The vertical singlet–triplet gap of HGeN, by partitioning

HGeN is linear, in the order H–Ge–N along z. It has Ge–H = 1.53 Å and Ge–N = 1.64 Å. Ĥ is the Coulomb Hamiltonian of 10 electrons (30 more are frozen) in 9 orbitals: 8σ² 9σ² 10σ² 4π⁴ of Hartree–Fock (RHF) in cc-pVDZ, and the 4 virtual combinations closest to the STO-3G space. Its rounded integrals define a finite-basis problem, not the continuum one. Energies are in mEh, with totals counted from E(RHF) = −2130.198 Eh. The Fock levels are 8σ −1010 (70% on N), 9σ −674 (55% on Ge), 10σ −447 (68% on N), 4π −359 (62% on N), 11σ 151 (39% on Ge), 5π 168 (62% on Ge) and 12σ 726 (58% on Ge). Percentages are uncertified weights of orbitals on atoms and, below, of vectors in excitations i → a of the RHF determinant (only the largest are listed). The active orbitals are then relaxed to minimize the mean energy of the two states below (CASSCF), and keep their names.

Bound G = E(triplet) − E(singlet) between the lowest states of each spin in these orbitals (labels in C₂v), from growing sets of perturbatively selected configurations. Bounds are rounded outwards. Widths are taken from the printed bounds; other table entries, intermediate steps and diagnostics use unrounded values.

As an exception, the bounds on G come from the printed bounds on the two energies. The Ritz bound U is rounded up.

Each set starts from the heaviest configuration in its spin's lowest state, as found by an untimed diagonalization. The kept configurations give a Ritz bound U, with residual r. Replacing Ĥ's block among the others by anything smaller gives a lower bound, as a small Schur complement. Two choices are a flat floor q, and a scaled diagonal U + κ(D − U), with D each configuration's mean energy. The best q and κ are found from that whole block, and proved by Cholesky factorizations. For small r, the scaled bound is usually about U − e₂/κ, where e₂ = Σr²/(D − U) is the second-order correction.

The singlet (1436 ¹A₁ states) starts from RHF's occupations. Its largest second-order terms are 164 (4π² → 5π²), 79.8 (10σ 4π → 11σ 5π) and 12.3 (8σ 4π → 5π 12σ). With a residual norm of 469.02 and q = 43, the flat bound is 25.15 − √(17.85² + 469.02²) ≈ −444.3.
kept | ms | U | ‖r‖ | q | flat bound | e₂ | κ | scaled bound | state that limits κ
1 | 1800 | 7.4 | 469 | 43 | −444.3 | 320 | 0.08 | −427.6 | 87% 4π → 5π
7 | 1800 | −88.4 | 325 | 47 | −387.3 | 85.3 | 0.25 | −295.5 | 84% 4π → 5π
25 | 1900 | −126.4 | 258 | 256 | −362.4 | 40.9 | 0.47 | −228.2 | 17% 10σ² 4π² → 11σ² 5π²
93 | 1400 | −158.0 | 159 | 497 | −261.2 | 12.0 | 0.55 | −186.3 | 46% 4π³ → 5π³
261 | 1400 | −166.4 | 94.6 | 578 | −243.4 | 3.47 | 0.61 | −172.9 | 23% 10σ² 4π² → 11σ² 5π²
647 | 2800 | −169.59 | 36.0 | 618 | −171.87 | 0.430 | 0.70 | −170.26 | 14% 8σ² 10σ² 4π² → 11σ² 5π⁴
With 261 kept, the scaled bound is 2.9 under the uncertified −170.036, and the flat one 73. Plain U − e₂ is no bound: with 25 kept it gives −167.3, above that −170.036.

The triplet (1880 ³A₁ states) starts from 4π → 5π. Left outside is a state that is 86% 4π → 5π, too low for a useful κ. With a residual norm of 347.02 and q = −31, the flat bound is 23.99 − √(54.99² + 347.02²) ≈ −327.4.
kept | ms | U | ‖r‖ | q | flat bound | e₂ | κ | scaled bound | state that limits κ
1 | 1800 | 79.0 | 347 | −31 | −327.4 | – | – | – | 86% 4π → 5π
12 | 3200 | 21.6 | 280 | 76 | −341.0 | 63.6 | 0.15 | −261.6 | 75% 10σ → 11σ
31 | 4000 | −3.7 | 248 | 152 | −367.4 | 41.9 | 0.33 | −233.2 | 78% 4π² → 5π²
114 | 3900 | −30.7 | 186 | 175 | −418.4 | 19.4 | 0.44 | −181.8 | 83% 4π² → 5π²
351 | 3500 | −48.9 | 98.4 | 514 | −155.0 | 4.39 | 0.62 | −57.4 | 16% 8σ 10σ 4π² → 11σ² 5π²
853 | 6200 | −53.38 | 36.7 | 535 | −56.10 | 0.492 | 0.67 | −54.16 | 46% 10σ 4π² → 11σ 5π²
With 351 kept, the scaled bound is 3.5 under the uncertified −53.930, and the flat one 100. Plain U − e₂ is no bound: with 12 kept it gives −42.0, above that −53.930. Ignoring the signs outside the kept 351, as Gershgorin's discs do, would cut κ from 0.62 to −0.65.

Factorizations show that no other symmetry of either spin in this space falls below its bound. Row by row, with the better lower bound, G lies in [−334.8, 506.6], [−173.2, 317.1], [−106.8, 224.5], [−23.8, 155.6], [109.0, 124.0] and [115.43, 116.88]. The last is [3.141, 3.181] eV, with a width of 1.2% of the uncertified |G| = 116.1 mEh. In this space the singlet is lower, as row 5 is the first to show.

Varying Ge–N, with new orbitals and about 45% kept:
Ge–N | singlet | energy | triplet | energy | G
1.40 Å | ¹A₁, 88% RHF's occupations | [−68.76, −68.36] | ³A₁, 88% 4π → 5π | [103.86, 104.48] | [172.22, 173.24]
1.64 Å | ¹A₁, 83% RHF's occupations | [−170.26, −169.59] | ³A₁, 85% 4π → 5π | [−54.16, −53.38] | [115.43, 116.88]
1.90 Å | ¹A₁, 71% RHF's occupations | [−151.8, −150.6] | ³A₁, 75% 4π → 5π | [−82.3, −80.7] | [68.3, 71.1]
2.20 Å | ¹A₁, 40% RHF's occupations | [−98.6, −96.9] | ³A₁, 46% 4π → 5π | [−65.2, −63.1] | [31.7, 35.5]
2.60 Å | ¹A₁, 24% 10σ 4π² → 5π² 11σ | [−47.4, −44.9] | ³B₁, 46% 4π² → 5π 11σ | [−65.7, −55.5] | [−20.8, −8.1]

So G falls at each step from 1.40 Å to 2.60 Å, and it has opposite signs at 2.20 Å and 2.60 Å.